Heat-bath dynamics of the Lifson–Roig helix–coil model

Each residue of an infinite chain is coil (c) or helical (h). A configuration's weight has a factor 2/3 for each h between two h's and 1/5 for each h that is next to a c. At rate 1 each site is redrawn given all the others. Bound the generator's gap Δ in equilibrium.

All bounds are rounded outwards (lower ones down, upper ones up), and net rates are rounded down. The percentage width comes from the printed bounds, as does the percentage after “at least”, which is rounded down.

Minus the generator is H = Σhᵢ, with projectors hᵢ = 1 − (conditional average over site i). In each context, with a dot for that site, the odds of c:h are
5:1 in cc·cc cc·ch cc·hc ch·cc ch·ch hc·cc hc·ch hc·hc
3:2 in cc·hh ch·hc hc·hh hh·cc hh·ch
9:20 in ch·hh hh·hc
27:200 in hh·hh

Path coupling gives Δ ≥ κ if a one-site difference between two copies always heals faster, by κ, than it spreads. It spreads to a neighbour at the difference of that neighbour's two flip rates. The worst contexts, one for each net rate:
context | healing rate | spreading rates at offsets −2,−1,1,2 | net
cchh·hhhh | 1 | 7/30, 91/174, 546/1135, 1260/6583 | −292/681
chhh·hhhh | 1 | 42/145, 546/1135, 546/1135, 1260/6583 | −0.444
cchh·hhcc | 1 | 7/30, 91/174, 91/174, 7/30 | −223/435
cchh·hhhc | 1 | 7/30, 91/174, 546/1135, 42/145 | −0.528
chhh·hhhc | 1 | 42/145, 546/1135, 546/1135, 42/145 | −0.542
So it fails.

H² is H plus anticommutators, and only nearby ones can be negative. They obey {hᵢ,hⱼ} ≥ −c(hᵢ + hⱼ), with c the largest canonical correlation below 1 between the two sites, given the rest. The leading cases at each distance, one for each nonzero value:
context | joint weights | c²
cc··hc | [[15,3], [3,2]] | 21²/(18·5·18·5) = 49/900
cc··hh | [[45,30], [9,20]] | 630²/(75·29·54·50) = 49/725
ch··hc | [[45,9], [9,20]] | 819²/(54·29·54·29) = 8281/30276
ch··hh | [[135,90], [27,200]] | 24570²/(225·227·162·290) = 8281/32915
hh··hh | [[81,54], [54,400]] | 29484²/(135·454·135·454) = 298116/1288225
cc·h·cc | [[15,3], [3,2]] | 21²/(18·5·18·5) = 49/900
cc·h·hc | [[45,30], [9,20]] | 630²/(75·29·54·50) = 49/725
cc·h·hh | [[135,300], [27,200]] | 18900²/(435·227·162·500) = 294/6583
ch·h·hc | [[27,18], [18,40]] | 756²/(45·58·45·58) = 1764/21025
ch·h·hh | [[81,180], [54,400]] | 22680²/(261·454·135·580) = 10584/190907
hh·h·hh | [[243,540], [540,4000]] | 680400²/(783·4540·783·4540) = 0.0366
So c ≤ 91/174 and 42/145 at distances 1 and 2: H² ≥ (1 − 2Σc)H has coefficient −0.625 and fails.

The transfer matrix on cc, ch, hc, hh is [[15,15,0,0], [0,0,3,3], [15,15,0,0], [0,0,3,10]]/15. From x(75x³ − 125x² + 35x + 7) = 0 its top eigenvalue is 1.222, with left vector (1, 1, 0.2225, 0.3598) and right (1, 0.2225, 1, 0.3598). Unrounded, these give P(ccc) = 0.5196, P(cch) = 0.1156, P(chc) = 0.1039, P(chh) = 0.0374, P(hcc) = 0.1156, P(hch) = 0.0257, P(hhc) = 0.0374, P(hhh) = 0.0448.

Upper bounds. A test function Σₓe^(ikx)uₓ gives Δ ≤ f/S, its Dirichlet form over its variance, per site. Below, [w] is 1 where the string w occurs and 0 elsewhere. For u = [c] at k = 0, f sums probability × rate × |change|² over one direction of each move that contributes: c(h→c)c 0.1039 × 5/6 × 1; c(h→c)hc 0.01700 × 5/6 × 1; c(h→c)hh 0.02039 × 3/5 × 1; ch(h→c)c 0.01700 × 5/6 × 1; ch(h→c)hc 0.009271 × 3/5 × 1; ch(h→c)hh 0.01112 × 9/29 × 1; hh(h→c)c 0.02039 × 3/5 × 1; hh(h→c)hc 0.01112 × 9/29 × 1; hh(h→c)hh 0.01334 × 27/227 × 1. S is the Fourier sum of the covariances at all distances, and both come from unrounded values. The best few distinct bounds from each length of string, with k the best multiple of π/2 or π/3 for each u:
u | mean | covariance at distance 0, 1, … | k | S | f | Δ ≤
[c] | 0.776 | 0.174, 0.0323, 0.0206 | 0 | 0.3141 | 0.1534 | 0.489
[cc] | 0.635 | 0.232, 0.116, 0.0216 | 0 | 0.558 | 0.399 | 0.716
[hh] | 0.0822 | 0.0755, 0.0381, 0.0177 | 0 | 0.2187 | 0.1090 | 0.499
[ccc] | 0.520 | 0.250, 0.155, 0.0777 | 0 | 0.7781 | 0.6707 | 0.862
[hhh] | 0.0448 | 0.0428, 0.0224, 0.0113 | 0 | 0.1303 | 0.07192 | 0.552
[hhhh] | 0.0245 | 0.0239, 0.0127, 0.00668, 0.00337 | 0 | 0.07536 | 0.04748 | 0.631
Optimizing u on 3, 4, 5, 7, 9 sites (4, 8, 16, 64, 256 parameters, 0.4 s) gives Δ ≤ 0.405, 0.396, 0.393, 0.391, 0.391 at k = 0.

Lower bounds. Let εₘ be the least nonzero level of m consecutive terms with the worst fixed boundary. Terms more than 2 apart commute, so their products are ≥ 0, and ‖h‖ ≤ 1. Squaring the block and adding its translates, as Knabe did, then gives Δ ≥ (mεₘ − 2²)/(m − 2), which no length below makes positive. A semidefinite program also finds a γ for which H² − γH splits into positive m-term pieces and positive distant products, so Δ ≥ γ.
m | largest matrix | εₘ ≥ | that boundary | unknowns in the program | γ | seconds
3 | 8 | 0.3805 | hh…hh | 96 | 0.222 | 0.06
4 | 16 | 0.3284 | hh…hh | 448 | 0.294 | 0.1
5 | 32 | 0.3104 | hh…hh | 1920 | 0.340 | 2
6 | 64 | 0.3073 | hh…hh | 7936 | 0.370 | 74
7 | 128 | 0.3111 | hh…hh | – | not run | 0.2
8 | 256 | 0.3177 | hh…hh | – | not run | 0.8

So 0.370 ≤ Δ ≤ 0.391, a width of 5.4% of the upper bound. The level ε₈ ≤ 0.3178, with 5, 11, 16, 18, 18, 16, 11, 5% of its energy on successive terms, lies at least 14% below Δ: the ends put it inside the bulk gap.